Building the Kantorovich potential of four dipoles on 9 sites of a triangular lattice

A finite lattice model has four dipoles, at most one per site. Along two unit vectors at 60°, the sites are A (2,0), B (1,1), C (2,1), D (1,2), E (2,2), F (0,3), G (1,3), H (0,4), J (1,4):

   A
  B C
   D E
  F G
   H J

The dipolar pair energy 200/r³ is rounded to w = 200, 38, 25, 11, 7, 5, 4 at squared distances r² = 1, 3, 4, 7, 9, 12, 13. The mean occupations are ρ = A 0.45, B 0.3, C 0.55, D 0.35, E 0.75, F 0.25, G 0.45, H 0.3, J 0.6. A plan is a mixture of configurations (lists of occupied sites) with these means, and V is the least mean repulsion of any plan. No quantum state with these occupations has less.

The pair energies are
    B   C   D   E   F   G   H   J
A 200 200  38  25  11  11   5   4
B     200 200  38  38  25  11   7
C         200 200  25  38  11  11
D             200 200 200  38  25
E                  38 200  25  38
F                     200 200  38
G                         200 200
H                             200

Given any potential u on the sites, call a configuration's repulsion minus its sum of u its net energy. If c is the lowest of the 126 net energies, averaging gives V ≥ c + Σ u_i ρ_i. Start from the Hartree potential Σ_{j≠i} w_ij ρ_j, rounded: u = A 214, B 327, C 403, D 504, E 332, F 301, G 483, H 304, J 207. The lowest is BCGH, with c = 485 − 327 − 403 − 483 − 304 = −1032, so V ≥ −1032 + 1349.45 = 317.45.

If every lowest configuration has at most k dipoles in a set S, but ρ(S) > k, raising u on S by δ gains δ(ρ(S) − k), until a fuller configuration ties. Each step scans many sets for an S with a large gain. It lists the configurations that are lowest, then one that ties with them soonest and its present net energy.
1. S = ACEGJ has ρ = 2.8 but gets 2 from BCGH. ACGH has 3 there, at 465 − 214 − 403 − 483 − 304 = −939, so δ = 93. Now u = (307, 327, 496, 504, 425, 301, 576, 304, 300), c = −1218, V ≥ 391.85.
2. S = EG has ρ = 1.2 but gets 1 from ACGH, BCGH, BCGJ. AEGH has 2 there, at 466 − 307 − 425 − 576 − 304 = −1146, so δ = 72. Now u = (307, 327, 496, 504, 497, 301, 648, 304, 300), c = −1290, V ≥ 406.25.
3. S = CEF has ρ = 1.55 but gets 1 from ACGH, AEGH, BCGH, BCGJ. ACEG has 2 there, at 674 − 307 − 496 − 497 − 648 = −1274, so δ = 16. Now u = (307, 327, 512, 504, 513, 317, 648, 304, 300), c = −1306, V ≥ 415.05.
4. S = DEFJ has ρ = 1.95 but gets at most 1 from ACEG, ACGH, AEGH, BCGH, BCGJ. ADEJ has 3 there, at 330 − 307 − 504 − 513 − 300 = −1294, so δ = 12/2 = 6. Now u = (307, 327, 512, 510, 519, 323, 648, 304, 306), c = −1312, V ≥ 420.75.
5. S = BCDEFH has ρ = 2.5 but gets 2 from ACEG, ADEJ, AEFG, AEGH, BCGJ. CEFJ has 3 there, at 350 − 512 − 519 − 323 − 306 = −1310, so δ = 2. Now u = (307, 329, 514, 512, 521, 325, 648, 306, 306), c = −1316, V ≥ 421.75.
6. S = BE has ρ = 1.05 but gets 1 from ACEG, ADEJ, AEFG, AEGH, BCGJ, CEFJ. BCEG has 2 there, at 701 − 329 − 514 − 521 − 648 = −1311, so δ = 5. Now u = (307, 334, 514, 512, 526, 325, 648, 306, 306), c = −1321, V ≥ 422.
7. S = CDH has ρ = 1.2 but gets at most 1 from ACEG, ADEJ, AEFG, AEGH, BCEG, BCGJ, CEFJ. ADEH has 2 there, at 331 − 307 − 512 − 526 − 306 = −1320, so δ = 1. Now u = (307, 334, 515, 513, 526, 325, 648, 307, 306), c = −1322, V ≥ 422.2.
8. S = DFG has ρ = 1.05 but gets 1 from ACEG, ADEH, ADEJ, AEGH, BCEG, BCGJ, CEFJ, CEGH. AEFG has 2 there, at 485 − 307 − 526 − 325 − 648 = −1321, so δ = 1. Now u = (307, 334, 515, 514, 526, 326, 649, 307, 306), c = −1323, V ≥ 422.25.

The lowest configurations can now be mixed into ρ, and such a plan attains the bound:
probability | configuration | repulsion | sum of u
0.25 | BCGJ | 200 + 25 + 7 + 38 + 11 + 200 = 481 | 1804
0.2 | ADEH | 38 + 25 + 5 + 200 + 38 + 25 = 331 | 1654
0.2 | CEFJ | 200 + 25 + 11 + 38 + 38 + 38 = 350 | 1673
0.15 | ADEJ | 38 + 25 + 4 + 200 + 25 + 38 = 330 | 1653
0.05 | AEFG | 25 + 11 + 11 + 38 + 200 + 200 = 485 | 1808
0.05 | AEGH | 25 + 11 + 5 + 200 + 25 + 200 = 466 | 1789
0.05 | BCEG | 200 + 38 + 25 + 200 + 38 + 200 = 701 | 2024
0.05 | CEGH | 200 + 38 + 11 + 200 + 25 + 200 = 674 | 1997
Hence V = 0.25·481 + 0.2·331 + 0.2·350 + 0.15·330 + 0.05·485 + 0.05·466 + 0.05·701 + 0.05·674 = 422.25, which is 252.5 below the mean field, Σ_{i<j} w_ij ρ_i ρ_j ≈ 674.75. Relative to that 252.5, the gap was 42% initially, 6.3% after step 2, 0.59% after step 4, 0.099% after step 6 and 0.020% after step 7.